A sum of squares for the transverse-field Ising model on a square pyramid

Each site has a spin ½ with Pauli matrices X, Y, Z, and a string is a product of these. Enclose the lowest eigenvalue E₀ of
  (a) H = 4Z₁Z₂ + 4Z₁Z₄ + 4Z₁Z₅ + 4Z₂Z₃ + 4Z₂Z₅ + 4Z₃Z₄ + 4Z₃Z₅ + 4Z₄Z₅ − 3X₁ − 3X₂ − 3X₃ − 3X₄ − 2X₅
  (b) H = −Z₁Z₂ − 3Z₁Z₄ − 3Z₁Z₅ − Z₂Z₃ − 3Z₂Z₅ − Z₃Z₄ − 3Z₃Z₅ − 3Z₄Z₅ − 3X₁ − X₂ − X₃ − 3X₄ − 4X₅

Bounds are rounded outwards (lower ones down, upper ones up). Unless stated otherwise, percentages come from the rounded numbers as printed.

(a) Giving each term its own lowest eigenvalue, E₀ ≥ −46. The aim is to write the energy as a constant plus squares A†A, whose means cannot be negative. H is unchanged by the site permutations (1 2 3 4) and (1 3). Average the ground state over the group that these generate, and write ≃ between operators that then have equal means. Then H ≃ 16Z₁Z₂ + 16Z₁Z₅ − 12X₁ − 2X₅. In A†A, two strings with real coefficients leave a cross term only if they commute, and a relative factor i reverses that. Take
  A₁ = 11 + 5Z₁Z₄ + 2Z₁Z₅ + 4Z₄Z₅ − 8X₄ + 4iZ₁Y₄
    A₁†A₁ = 246 + 190Z₁Z₄ + 84Z₁Z₅ + 108Z₄Z₅ − 136X₄ ≃ 246 + 190Z₁Z₂ + 192Z₁Z₅ − 136X₁
Let W = A₁†A₁, and compare it with the energy term by term:
operator | coefficient in W | in 12H
Z₁Z₂ | 190 | 192
Z₁Z₅ | 192 | 192
X₁ | −136 | −144
X₅ | 0 | −24
1 | 246 | 0
So 12H ≃ W − 246 + 2Z₁Z₂ − 8X₁ − 24X₅. As ⟨W⟩ ≥ 0 and no string's mean exceeds 1 in size, E₀ ≥ (−246 − 2 − 8 − 24)/12 = −70/3 ≥ −23.3334.

For an upper bound, take these blocks side by side (unnormalized, with Z = 1 on ↑):
  6|↑↑↑⟩ + 6|↑↑↓⟩ + 2|↑↓↑⟩ + |↑↓↓⟩ + 2|↓↑↑⟩ + |↓↑↓⟩ + |↓↓↑⟩ on sites 1, 3 and 5, with ⟨X₁⟩ = ⟨X₃⟩ = 40/83, ⟨Z₁⟩ = ⟨Z₃⟩ = 71/83, ⟨X₅⟩ = 80/83, ⟨Z₅⟩ = 7/83, ⟨Z₁Z₅⟩ = ⟨Z₃Z₅⟩ = −1/83
  |↑⟩ + 5|↓⟩ on site 2, with ⟨X₂⟩ = 5/13, ⟨Z₂⟩ = −12/13
  |↑⟩ + 5|↓⟩ on site 4, with ⟨X₄⟩ = 5/13, ⟨Z₄⟩ = −12/13
A term's mean is the product of its parts' means in the blocks. This gives ⟨H⟩ = 4·(71/83)·(−12/13) + 4·(71/83)·(−12/13) + 4·(−1/83) + 4·(−12/13)·(71/83) + 4·(−12/13)·(7/83) + 4·(71/83)·(−12/13) + 4·(−1/83) + 4·(−12/13)·(7/83) − 3·(40/83) − 3·(5/13) − 3·(40/83) − 3·(5/13) − 2·(80/83) ≤ −20.4800.

Hence −23.3334 ≤ E₀ ≤ −20.4800, a gap of 14% of the trial energy's depth below the spectrum's mean (at 0). Numerically (uncertified) E₀ ≈ −21.2696, so the lower bound has 72% of the slack.

(b) Term by term, E₀ ≥ −30. H is unchanged by the site permutation (1 4)(2 3). Average the ground state over the group that this generates, and write ≃ between operators that then have equal means. Then H ≃ −2Z₁Z₂ − 3Z₁Z₄ − 6Z₁Z₅ − Z₂Z₃ − 6Z₂Z₅ − 6X₁ − 2X₂ − 4X₅. Take
  A₁ = Z₂Z₃ + 2X₃ − 6X₅ − 2iY₄Z₅ − 4iZ₂Y₅
    A₁†A₁ = 61 − 12Z₂Z₃X₅ − 24X₃X₅ + 24Y₄Y₅ − 48Z₂Z₅ ≃ 61 − 12Z₂Z₃X₅ − 24X₂X₅ + 24Y₁Y₅ − 48Z₂Z₅
  A₂ = 9 − Z₂Z₃ − 6Z₂Z₅ − 2X₂ − 3X₅
    A₂² = 131 − 18Z₂Z₃ − 108Z₂Z₅ − 36X₂ − 54X₅ + 12Z₃Z₅ + 6Z₂Z₃X₅ + 12X₂X₅ ≃ 131 − 18Z₂Z₃ − 96Z₂Z₅ − 36X₂ − 54X₅ + 6Z₂Z₃X₅ + 12X₂X₅
  A₃ = 2Z₁ − 9Z₄ + 5Z₅ + Z₃ + 4iY₄ − iY₅
    A₃†A₃ = 128 − 36Z₁Z₄ + 20Z₁Z₅ + 4Z₁Z₃ − 90Z₄Z₅ − 18Z₃Z₄ − 72X₄ + 10Z₃Z₅ − 10X₅ − 8Y₄Y₅ ≃ 128 − 36Z₁Z₄ − 70Z₁Z₅ + 4Z₁Z₃ − 18Z₁Z₂ − 72X₁ + 10Z₂Z₅ − 10X₅ − 8Y₁Y₅
Let W = A₁†A₁ + 2A₂² + 3A₃†A₃:
operator | in W | in 36H
Z₁Z₂ | 3·(−18) = −54 | −72
Z₁Z₄ | 3·(−36) = −108 | −108
Z₁Z₅ | 3·(−70) = −210 | −216
Z₂Z₃ | 2·(−18) = −36 | −36
Z₂Z₅ | −48 + 2·(−96) + 3·10 = −210 | −216
X₁ | 3·(−72) = −216 | −216
X₂ | 2·(−36) = −72 | −72
X₅ | 2·(−54) + 3·(−10) = −138 | −144
Z₂Z₃X₅ | −12 + 2·6 = 0 | 0
X₂X₅ | −24 + 2·12 = 0 | 0
Y₁Y₅ | 24 + 3·(−8) = 0 | 0
Z₁Z₃ | 3·4 = 12 | 0
1 | 61 + 2·131 + 3·128 = 707 | 0
So 36H ≃ W − 707 − 18Z₁Z₂ − 6Z₁Z₅ − 6Z₂Z₅ − 6X₅ − 12Z₁Z₃. Thus E₀ ≥ (−707 − 18 − 6 − 6 − 6 − 12)/36 = −755/36 ≥ −20.9723.

For an upper bound, take these blocks side by side:
  |↑⟩ + 4|↓⟩ on site 1, with ⟨X₁⟩ = 8/17, ⟨Z₁⟩ = −15/17
  |↑⟩ + 7|↓⟩ on site 2, with ⟨X₂⟩ = 7/25, ⟨Z₂⟩ = −24/25
  |↑⟩ + 7|↓⟩ on site 3, with ⟨X₃⟩ = 7/25, ⟨Z₃⟩ = −24/25
  |↑⟩ + 4|↓⟩ on site 4, with ⟨X₄⟩ = 8/17, ⟨Z₄⟩ = −15/17
  |↑⟩ + 5|↓⟩ on site 5, with ⟨X₅⟩ = 5/13, ⟨Z₅⟩ = −12/13
This gives ⟨H⟩ = −(−15/17)·(−24/25) − 3·(−15/17)·(−15/17) − 3·(−15/17)·(−12/13) − (−24/25)·(−24/25) − 3·(−24/25)·(−12/13) − (−24/25)·(−15/17) − 3·(−24/25)·(−12/13) − 3·(−15/17)·(−12/13) − 3·(8/17) − 7/25 − 7/25 − 3·(8/17) − 4·(5/13) ≤ −20.0771.

Hence −20.9723 ≤ E₀ ≤ −20.0771, a gap of 4.5% of the trial energy's depth below the spectrum's mean (at 0). Numerically E₀ ≈ −20.2269, so the lower bound has 83% of the slack. Of the unrounded lower bound's slack in the ground state, in shares rounded to add up, the squares in turn hold 32%, 17%, 16%, and the leftover terms 35%.